Three lower bounds compared for a cosh-type well in two-dimensional hyperbolic space

(a) A particle in two-dimensional hyperbolic space of curvature −1 has H = −∇² + V with V = cosh²r − 12 sech²r (ħ²/2m = 1), where r is the distance from a fixed point. E₀ is its lowest energy. Bound E₀ by a solvable potential, by a factorization and by Temple's inequality.
(b) As in (a), with V = 4 cosh²r − 12 sech²r.

Bounds are rounded outwards (lower ones down, upper ones up), and energy variances are rounded up. Gaps, percentages and ratios of misses come from the rounded numbers as printed.

(a) The ground state has no node, so work among radial states. Here ∇²ψ = ψ″ + ψ′ coth r, with weight sinh r. Put y = sech²r ∈ (0, 1], so that y′ = −2y tanh r, tanh²r = 1 − y and V = 1/y − 12y.

The Pöschl–Teller potential V₀ = −221y/16 has levels eₙ = 1/4 − (11/4 − 2n)² for n < 11/8, and a continuum from 1/4. Since
  y(V − V₀ − 43/16) = 1 − 43y/16 + 29y²/16 = (29/16)(y − 43/58)² + 7/1856 ≥ 0
min–max gives E₀ ≥ −117/16 + 43/16 = −37/8.

For real W(r), integrating ‖ψ′ + Wψ‖² by parts gives H = A†A + U, with A = d/dr + W and U = V + div W − W², where div W = W′ + W coth r. As A†A ≥ 0, E₀ ≥ inf U, and a number lies under U if the difference can be written with no negative term. With W = (a + by) tanh r, U = 1/y + a − a² + (a² − 2ab + a − b − 12)y + (2ab − b² + 3b)y² + b²y³, and inf U is largest near a = 3.53 and b = −0.297. For W = (53/15 − 3y/10) tanh r,
  div W = 53/15 + 23y/6 − 9y²/10 and W² = 2809/225 − 3286y/225 + 221y²/100 − 9y³/100
  U = 1/y − 2014/225 + 2897y/450 − 311y²/100 + 9y³/100
  y(U + 227/50) = 1 − 397y/90 + 2897y²/450 − 311y³/100 + 9y⁴/100 = (1 − y)[(y − 2/3)²(9/10 − 9y/100) + 2(y − 49/90)² + 1/2025] + 1/150 ≥ 0
so E₀ ≥ −227/50 = −4.54.

Let E₁ be the next level in this sector. The Pöschl–Teller potential V₀ = −20y has levels eₙ = 1/4 − (7/2 − 2n)² for n < 7/4, and a continuum from 1/4. Since
  y(V − V₀ − 28/5) = 1 − 28y/5 + 8y² = 8(y − 7/20)² + 1/50 ≥ 0
min–max gives E₁ ≥ −2 + 28/5 = 18/5. If E₁ ≥ ρ, then (H − E₀)(H − ρ) ≥ 0, so a state of mean energy η < ρ and variance σ² gives Temple's bounds η − σ²/(ρ − η) ≤ E₀ ≤ η.

For ψ = (1 − y/3)φ with φ = sech⁴r, (H + 4)ψ = (1/y − 25/3 + 50y/3 − 10y²)φ. Averaging over the normalized φ², ⟨yⁿ⁺¹⟩/⟨yⁿ⟩ = (2n + 7)/(2n + 9), so ⟨1/y²⟩ = 7/3, ⟨1/y⟩ = 7/5, ⟨y⟩ = 7/9, ⟨y²⟩ = 7/11, ⟨y³⟩ = 7/13 and ⟨y⁴⟩ = 7/15. Then
  ‖ψ‖² = ⟨1 − 2y/3 + y²/9⟩ = 1 − 14/27 + 7/99 = 164/297
  (ψ, (H + 4)ψ) = ⟨1/y − 26/3 + 175y/9 − 140y²/9 + 10y³/3⟩ = 7/5 − 26/3 + 1225/81 − 980/99 + 70/39 = −14324/57915
  ‖(H + 4)ψ‖² = ⟨1/y² − 50/(3y) + 925/9 − 2680y/9 + 4000y²/9 − 1000y³/3 + 100y⁴⟩ = 7/3 − 70/3 + 925/9 − 18760/81 + 28000/99 − 7000/39 + 140/3 = 2092/11583
so η = −4 + (−14324/57915)/(164/297) = −35561/7995 and σ² = (2092/11583)/(164/297) − (3581/7995)² < 0.127. Thus E₀ ≥ −35561/7995 − 0.127/(18/5 + 35561/7995) > −4.4637.

So −4.4637 ≤ E₀ ≤ −4.4479, a gap of 0.24% of the zero-point energy (6.55). Numerically (uncertified) E₀ ≈ −4.45166. On the same scale the lower bounds −4.6250, −4.5400 and −4.4637 miss it by 2.6%, 1.3% and 0.18%, and the upper by 0.057%. Here Temple's inequality comes 0.08834/0.01204 ≈ 7.3 times closer than the factorization.

(b) Put y = sech²r ∈ (0, 1], so that y′ = −2y tanh r, tanh²r = 1 − y and V = 4/y − 12y.

The Pöschl–Teller potential V₀ = −20y has levels eₙ = 1/4 − (7/2 − 2n)² for n < 7/4, and a continuum from 1/4. Since
  y(V − V₀ − 181/16) = 4 − 181y/16 + 8y² = 8(y − 181/256)² + 7/8192 ≥ 0
min–max gives E₀ ≥ −12 + 181/16 = −11/16.

With W = (a + by) tanh r, U = 4/y + a − a² + (a² − 2ab + a − b − 12)y + (2ab − b² + 3b)y² + b²y³, and inf U is largest near a = 4.67 and b = −0.860. For W = (24/5 − y) tanh r,
  div W = 24/5 + 29y/5 − 3y² and W² = 576/25 − 816y/25 + 53y²/5 − y³
  U = 4/y − 456/25 + 661y/25 − 68y²/5 + y³
  y(U + 2/5) = 4 − 446y/25 + 661y²/25 − 68y³/5 + y⁴ = (1 − y)[(y − 3/5)²(52/5 − y) + (y − 1/2)² + 3/500] ≥ 0
so E₀ ≥ −2/5 = −0.4.

The Pöschl–Teller potential V₀ = −30y has levels eₙ = 1/4 − (9/2 − 2n)² for n < 9/4, and a continuum from 1/4. Since
  y(V − V₀ − 84/5) = 4 − 84y/5 + 18y² = 18(y − 7/15)² + 2/25 ≥ 0
min–max gives E₁ ≥ −6 + 84/5 = 54/5.

For ψ = (1 − y/3)φ with φ = sech⁵r, Hψ = (4/y − 64/3 + 32y − 44y²/3)φ. Averaging over the normalized φ², ⟨yⁿ⁺¹⟩/⟨yⁿ⟩ = (2n + 9)/(2n + 11), so ⟨1/y²⟩ = 9/5, ⟨1/y⟩ = 9/7, ⟨y⟩ = 9/11, ⟨y²⟩ = 9/13, ⟨y³⟩ = 3/5 and ⟨y⁴⟩ = 9/17. Then
  ‖ψ‖² = ⟨1 − 2y/3 + y²/9⟩ = 1 − 6/11 + 1/13 = 76/143
  (ψ, Hψ) = ⟨4/y − 68/3 + 352y/9 − 76y²/3 + 44y³/9⟩ = 36/7 − 68/3 + 32 − 228/13 + 44/15 = −176/1365
  ‖Hψ‖² = ⟨16/y² − 512/(3y) + 6400/9 − 4448y/3 + 14848y²/9 − 2816y³/3 + 1936y⁴/9⟩ = 144/5 − 1536/7 + 6400/9 − 13344/11 + 14848/13 − 2816/5 + 1936/17 = 174464/765765
so η = (−176/1365)/(76/143) = −484/1995 and σ² = (174464/765765)/(76/143) − (484/1995)² < 0.37. Thus E₀ ≥ −484/1995 − 0.37/(54/5 + 484/1995) > −0.277.

So −0.277 ≤ E₀ ≤ −0.242, a gap of 0.45% of the zero-point energy (7.74). Numerically (uncertified) E₀ ≈ −0.2552. On the same scale the lower bounds −0.688, −0.400 and −0.277 miss it by 5.6%, 1.9% and 0.28%, and the upper by 0.17%. Here Temple's inequality comes 0.1448/0.0218 ≈ 6.6 times closer than the factorization.